Choosing moments to bound the energy of a 12-site piece of the triangular lattice in the Hubbard model

The sites, with one orbital each, lie on a triangular grid:

   1       2   3
 4   5   6       7
       8   9  10  11
            12

The 17 nearest-neighbour bonds are 2–3, 4–5–6, 8–9–10–11, 1–4, 1–5, 2–6, 3–7, 5–8, 6–8, 6–9, 7–10, 7–11, 9–12 and 10–12. The Hamiltonian is H = −t Σ hᵢⱼ + U Σ nᵢ↑nᵢ↓, where hᵢⱼ = Σσ (c†ᵢσ cⱼσ + h.c.) hops along a bond. Here t = 1 and U = 3, so energies are in units of t.

E₀ is the lowest energy of this finite lattice model with eight electrons. Which of 11 families of constraints raise a lower bound on it most cheaply?

Bounds are rounded outwards (lower ones down, upper ones up). Unless stated otherwise, gaps and percentages come from the printed numbers.

The one-electron levels are −3.168, −2.424, −1.572, −1.391, −0.387, 0.342, 1 (twice), 1.212, 1.493, 1.693 and 2.201, so eight free electrons close a shell below a gap of 1.004, at a total of −17.11. With the interaction, the best determinant found gives E₀ ≤ −13.0403, and a Lanczos vector of spin 0 over 245,025 determinants gives E₀ ≤ −14.0204. Their difference, 0.9801, serves as the correlation energy.

A ground state makes the matrix ⟨A†B⟩ positive semidefinite for A, B in any list of operators, and has ⟨A†(Σnᵢ − 8)⟩ = 0, so the least ⟨H⟩ under these conditions is a lower bound. The first list has 1, cᵢσ, nᵢ, nᵢ↑nᵢ↓, cᵢ↑cᵢ↓, the spins Sᵢ and their adjoints. Averaging over spin rotations and the symmetry (1↔4) leaves 413 unknown moments, and the bound is −17.1103, which up to rounding is no better than dropping the interaction. No state has the optimal moments found. They make site 10 empty, single and double with probabilities p₀ = 0.230, p₁ = 0.770 and p₂ = 0.000, for which Cauchy–Schwarz limits √(⟨h₇,₁₀⟩² + ⟨h₉,₁₀⟩² + ⟨h₁₀,₁₁⟩² + ⟨h₁₀,₁₂⟩²) to √(8p₁)(√p₀ + √p₂) = 1.19, yet they have √(0.942² + 0.843² + 1.014² + 0.986²) = 1.90.

At site 7 the equations of motion are
  [c₇↑, H] = −c₃↑ − c₁₀↑ − c₁₁↑ + 3n₇↓c₇↑,
  [n₇↓c₇↑, H] = 3n₇↓c₇↑ − (n₇↓c₃↑ − S⁻₇c₃↓ + c†₃↓c₇↑c₇↓) − (n₇↓c₁₀↑ − S⁻₇c₁₀↓ + c†₁₀↓c₇↑c₇↓) − (n₇↓c₁₁↑ − S⁻₇c₁₁↓ + c†₁₁↓c₇↑c₇↓).
They suggest some of these 11 candidates, each taken together with adjoints, spin-rotated images and i ↔ j:
- Hubbard operators: nᵢ↓cᵢ↑ on the 12 sites
- spin-flip hops: c†ᵢ↑cⱼ↓ on the 17 bonds
- triplet pairs: cᵢ↑cⱼ↑ on the 17 bonds
- spin-dressed electrons: Sᶻᵢcⱼ↑ + S⁻ᵢcⱼ↓ on the 17 bonds
- charge-dressed electrons: nᵢcⱼ↑ on the 17 bonds
- pair-dressed holes: c†ⱼ↓cᵢ↑cᵢ↓ on the 17 bonds
- spin-dressed Hubbard operators: Sᶻᵢ(nⱼ↓ − ½)cⱼ↑ + S⁻ᵢ(nⱼ↑ − ½)cⱼ↓ on the 17 bonds
- distant hops: c†ᵢσ cₖσ′ on the 20 pairs i, k two bonds apart
- two-site density matrices: ρ ⪰ 0 on the 17 bonds
- three-site density matrices: ρ ⪰ 0 on the 26 connected triples
- stationarity conditions: ⟨[H, A†B]⟩ = 0, true of any eigenstate, for A and B of the form cᵢ↑ or nᵢ↓cᵢ↑

Each round tries every candidate left. The table gives the share of the remaining gap that it closes, and in brackets the moments that it adds. Of those that close at least 2% and a third of the round's largest share, the best per added moment is kept. A row ends when its family is kept, and too large means over 3500 moments. Nothing tried in round 6 reaches 2%, so we stop there. Figures for sets whose bounds aren't printed use unrounded values.

candidate | round 1 | round 2 | round 3 | round 4 | round 5 | round 6
Hubbard operators | 81% (167) | 76% (120)
spin-flip hops | 3% (405) | 10% (374) | 2% (374) | 2% (322) | 1% (322) | too large
triplet pairs | 0% (107) | <0.1% (107) | 0% (107) | 0% (107) | 0% (107) | 0% (107)
spin-dressed electrons | 0% (752) | 36% (705) | 67% (960)
charge-dressed electrons | 17% (741) | 29% (694) | 43% (949) | 28% (1598) | too large | too large
pair-dressed holes | 55% (704) | 46% (673) | 22% (955) | 23% (1604) | too large | too large
spin-dressed Hubbard operators | 0% (828) | 30% (781) | 31% (960) | 29% (1532)
distant hops | 0% (1073) | 2% (1073) | <0.1% (1037) | 0.3% (934) | too large | too large
two-site density matrices | 31% (47)
three-site density matrices | 70% (1707) | 57% (1660) | 37% (1606) | 24% (1328) | too large | too large
stationarity conditions | 0% (221) | 1% (206) | 8% (161) | 2% (161) | 3% (161)

round | added | moments | largest block | seconds for the kept set | E₀ ≥ | gap/correlation energy
1 | two-site density matrices | 460 | 22 | 0.2 | −16.1591 | 218%
2 | Hubbard operators | 580 | 22 | 0.2 | −14.5264 | 52%
3 | spin-dressed electrons | 1540 | 53 | 1.9 | −14.1860 | 17%
4 | spin-dressed Hubbard operators | 3072 | 84 | 11 | −14.1388 | 12%
5 | stationarity conditions | 3233 | 84 | 17 | −14.1357 | 12%

The spin-dressed electrons work together with the two-site density matrices: they raise the bound by under 0.001 in round 1, but by 0.760 in round 2. Once the Hubbard operators are in, the gain from three-site density matrices falls from 1.213 to 0.185. Leaving one family out of the final set multiplies its gap by 1.02 (two-site density matrices), 8.4 (Hubbard operators), 2.9 (spin-dressed electrons), 1.41 (spin-dressed Hubbard operators) and 1.03 (stationarity conditions).

Here are some uncertified moments of the optima found, beside the symmetry-averaged trial state's. Some spin correlations are left out.

moment | round 1 | round 2 | round 5 | trial state
⟨n₁⟩ | 0.616 | 0.647 | 0.674 | 0.681
⟨n₂⟩ | 0.758 | 0.696 | 0.706 | 0.709
⟨n₃⟩ | 0.753 | 0.695 | 0.711 | 0.716
⟨n₅⟩ | 0.765 | 0.698 | 0.695 | 0.690
⟨n₆⟩ | 0.718 | 0.682 | 0.691 | 0.694
⟨n₁↑n₁↓⟩ | 0.033 | 0.041 | 0.056 | 0.058
⟨n₂↑n₂↓⟩ | 0.031 | 0.033 | 0.050 | 0.058
⟨n₃↑n₃↓⟩ | 0.037 | 0.037 | 0.054 | 0.062
⟨n₅↑n₅↓⟩ | 0.027 | 0.068 | 0.075 | 0.076
⟨n₆↑n₆↓⟩ | 0.013 | 0.053 | 0.071 | 0.076
⟨h₁₄⟩ | 1.185 | 1.234 | 1.259 | 1.268
⟨h₁₅⟩ | 1.092 | 1.079 | 1.106 | 1.105
⟨h₂₃⟩ | 1.181 | 1.107 | 1.123 | 1.151
⟨h₂₆⟩ | 1.060 | 0.886 | 0.889 | 0.877
⟨h₃₇⟩ | 1.149 | 0.947 | 0.968 | 0.949
⟨S₁·S₄⟩ | – | – | −0.220 | −0.231
⟨S₁·S₅⟩ | – | – | −0.159 | −0.156
⟨S₂·S₃⟩ | – | – | −0.198 | −0.204
⟨S₂·S₆⟩ | – | – | −0.108 | −0.104

The mean occupations per one-electron orbital, each rounded on its own, are:

level | round 1 | round 2 | round 5 | trial state
−3.168 | 1.992 | 1.962 | 1.964 | 1.954
−2.424 | 1.990 | 1.925 | 1.939 | 1.939
−1.572 | 1.980 | 1.773 | 1.875 | 1.912
−1.391 | 1.957 | 1.709 | 1.837 | 1.879
−0.387 | 0.022 | 0.456 | 0.133 | 0.064
0.342 | 0.007 | 0.111 | 0.076 | 0.057
1.000 | 0.012 | 0.022 | 0.039 | 0.039
1.212 | 0.015 | 0.006 | 0.028 | 0.032
1.493 | 0.003 | 0.008 | 0.026 | 0.029
1.693 | 0.003 | 0.005 | 0.026 | 0.033
2.201 | 0.007 | 0.002 | 0.019 | 0.023

With the multipliers checked in interval arithmetic, the families kept give −14.1357 ≤ E₀ ≤ −14.0204. For other values of U, here is the bracket with the first list and Hubbard operators, and the share of it that one more family closes. Families that would need 1800 moments or more in the original model are left out.

U | −8 | −2 | 1 | 2 | 4 | 8 | 16
E₀ ≤ | −37.042 | −20.403 | −15.865 | −14.846 | −13.350 | −11.681 | −10.350
E₀ ≥ | −38.099 | −20.715 | −15.960 | −15.167 | −14.173 | −13.180 | −12.438
spin-flip hops | 0% | 0% | 0% | 0% | 0% | <0.1% | <0.1%
triplet pairs | 0% | 0% | 0% | 0% | 0% | 0% | 0%
spin-dressed electrons | 10% | 41% | 68% | 69% | 69% | 68% | 66%
charge-dressed electrons | 30% | 40% | 50% | 50% | 48% | 46% | 46%
pair-dressed holes | 15% | 16% | 20% | 19% | 15% | 12% | 8%
spin-dressed Hubbard operators | 9% | 10% | 25% | 29% | 34% | 39% | 48%
distant hops | 0% | 0% | 0% | 0% | 0% | 0% | 0%
two-site density matrices | 1% | 1% | 4% | 10% | 15% | 19% | 22%
stationarity conditions | 1% | 1% | 3% | 3% | 4% | 5% | 7%